Certified correlations of the spin-(½, ½, 3/2) Heisenberg diamond chain

Each cell n ∈ ℤ has spins aₙ, bₙ and cₙ of lengths ½, ½ and 3/2 (ħ = 1), and

H = Σₙ [aₙ·bₙ + aₙ·cₙ + bₙ·aₙ₊₁ + cₙ·aₙ₊₁ + bₙ·cₙ].

Bound the mean of O = aₙ·cₙ, averaged over n, in every ground state, and then other correlations.

Bounds are rounded outwards (lower ones down, upper ones up). Widths come from the printed bounds.

The spectrum of O runs from −1.25 to 0.75. A matrix-product state of bond dimension χ = 48 has energy at most U = −2.704 per cell. A ground state of H is a trial state for H + tΣₙO, so if that operator's energy is at least L(t), then t⟨O⟩ ≥ L(t) − U.

For t = 0.5, that operator is the sum of the translates of

K = a₂·b₂ + 1.5 a₂·c₂ + b₁·a₂ + c₁·a₂ + 0.225 b₁·c₁ + 0.775 b₂·c₂.

The lowest sectors of K begin at −2.702 for total spin ½, −3.2675 for 3/2 and −3.264 for 5/2. So ⟨O⟩ ≥ (−3.268 + 2.704)/0.5 ≥ −1.128.

For t = −0.25, take

K = a₂·b₂ + 0.75 a₂·c₂ + b₁·a₂ + c₁·a₂ + 0.261 b₁·c₁ + 0.739 b₂·c₂.

The lowest sectors of K begin at −2.153 for total spin ½, −2.53578 for 3/2 and −2.53583 for 5/2. So ⟨O⟩ ≤ (−2.536 + 2.704)/(−0.25) ≤ −0.672.

Averaged over translations, any state's density matrix on the consecutive sites a₁, b₁, c₁, a₂, b₂, c₂, a₃, b₃, c₃ (written a₁…c₃) has equal marginals on its first and last six spins. Minimizing the energy over all such matrices, at round values of t picked with hindsight from the optimization below, gives:

t | L(t) | ⟨O⟩
−0.2 | −2.5428 | ≤ −0.806
−0.1 | −2.6242 | ≤ −0.798
−0.05 | −2.6676 | ≤ −0.728
0.1 | −2.8066 | ≥ −1.026
0.2 | −2.9052 | ≥ −1.006
0.5 | −3.221 | ≥ −1.034

With t optimized for each side (in places only coarsely), and shown rounded, the interval closes as follows. Each row rests on separate certificates, which are not printed. At infinite t, H drops out, which leaves a bound on O alone, such as an end of its spectrum. Widths are fractions of the operator's spectral range.

best cluster tried of each length, by L(0) | L(0) | best t found (lower, upper) | ⟨O⟩ | width | time
a₁…a₂ | −3.25001 | ∞, −0.7273 | −1.25 to −0.499 | 38% | 0.07 s
b₁…c₂ | −2.75001 | 0.616, −0.329 | −1.125 to −0.685 | 22% | 0.1 s
a₁…c₂ | −2.75001 | 0.649, −0.329 | −1.113 to −0.686 | 21% | 0.2 s
c₁…c₃ | −2.728 | 0.358, −0.25 | −1.048 to −0.724 | 16% | 0.6 s
c₁…a₄ | −2.7138 | 0.215, −0.165 | −1.011 to −0.800 | 11% | 2 s
a₁…c₃ | −2.7126 | 0.199, −0.1329 | −1.006 to −0.808 | 9.9% | 14 s

Without any U, a₁…c₃ allows −1.25 to 0.75; with U = −1.74999 (χ = 1), −1.25 to 0.620; with U = −2.568 (χ = 2), −1.205 to −0.419; with U = −2.701 (χ = 4), −1.020 to −0.792.

The same method bounds other means. The last two columns, from the density matrix that gives L(0) and from the trial state, are uncertified.

operator | spectral range | proved on a₁…c₃ | width | at L(0) | trial state
aₙ·bₙ | 1 | 0.145 to 0.213 | 6.8% | 0.183 | 0.182
aₙ·cₙ | 2 | −1.006 to −0.808 | 9.9% | −0.914 | −0.909
bₙ·cₙ | 2 | −1.25 to −1.232 | 0.90% | −1.250 | −1.250
cₙ·bₙ₊₁ | 2 | −0.421 to −0.138 | 14% | −0.279 | −0.268
aₙ·aₙ₊₁ | 1 | 0.170 to 0.222 | 5.2% | 0.199 | 0.183
bₙ·bₙ₊₁ | 1 | 0.003 to 0.107 | 10% | 0.056 | 0.054
cₙ·cₙ₊₁ | 6 | 1.157 to 1.611 | 7.6% | 1.397 | 1.338
aₙ·bₙ₊₁ | 1 | 0.050 to 0.134 | 8.4% | 0.095 | 0.079
cₙ·aₙ₊₂ | 2 | −0.583 to −0.336 | 12% | −0.476 | −0.393

These averages over n have consequences. The term aₙ·bₙ has a positive mean energy, at least 0.145. The spins aₙ and cₙ are entangled for at least some n, as −0.808 < −0.75, the limit for separable states. The spins bₙ and cₙ are entangled for at least some n, as −1.232 < −0.75.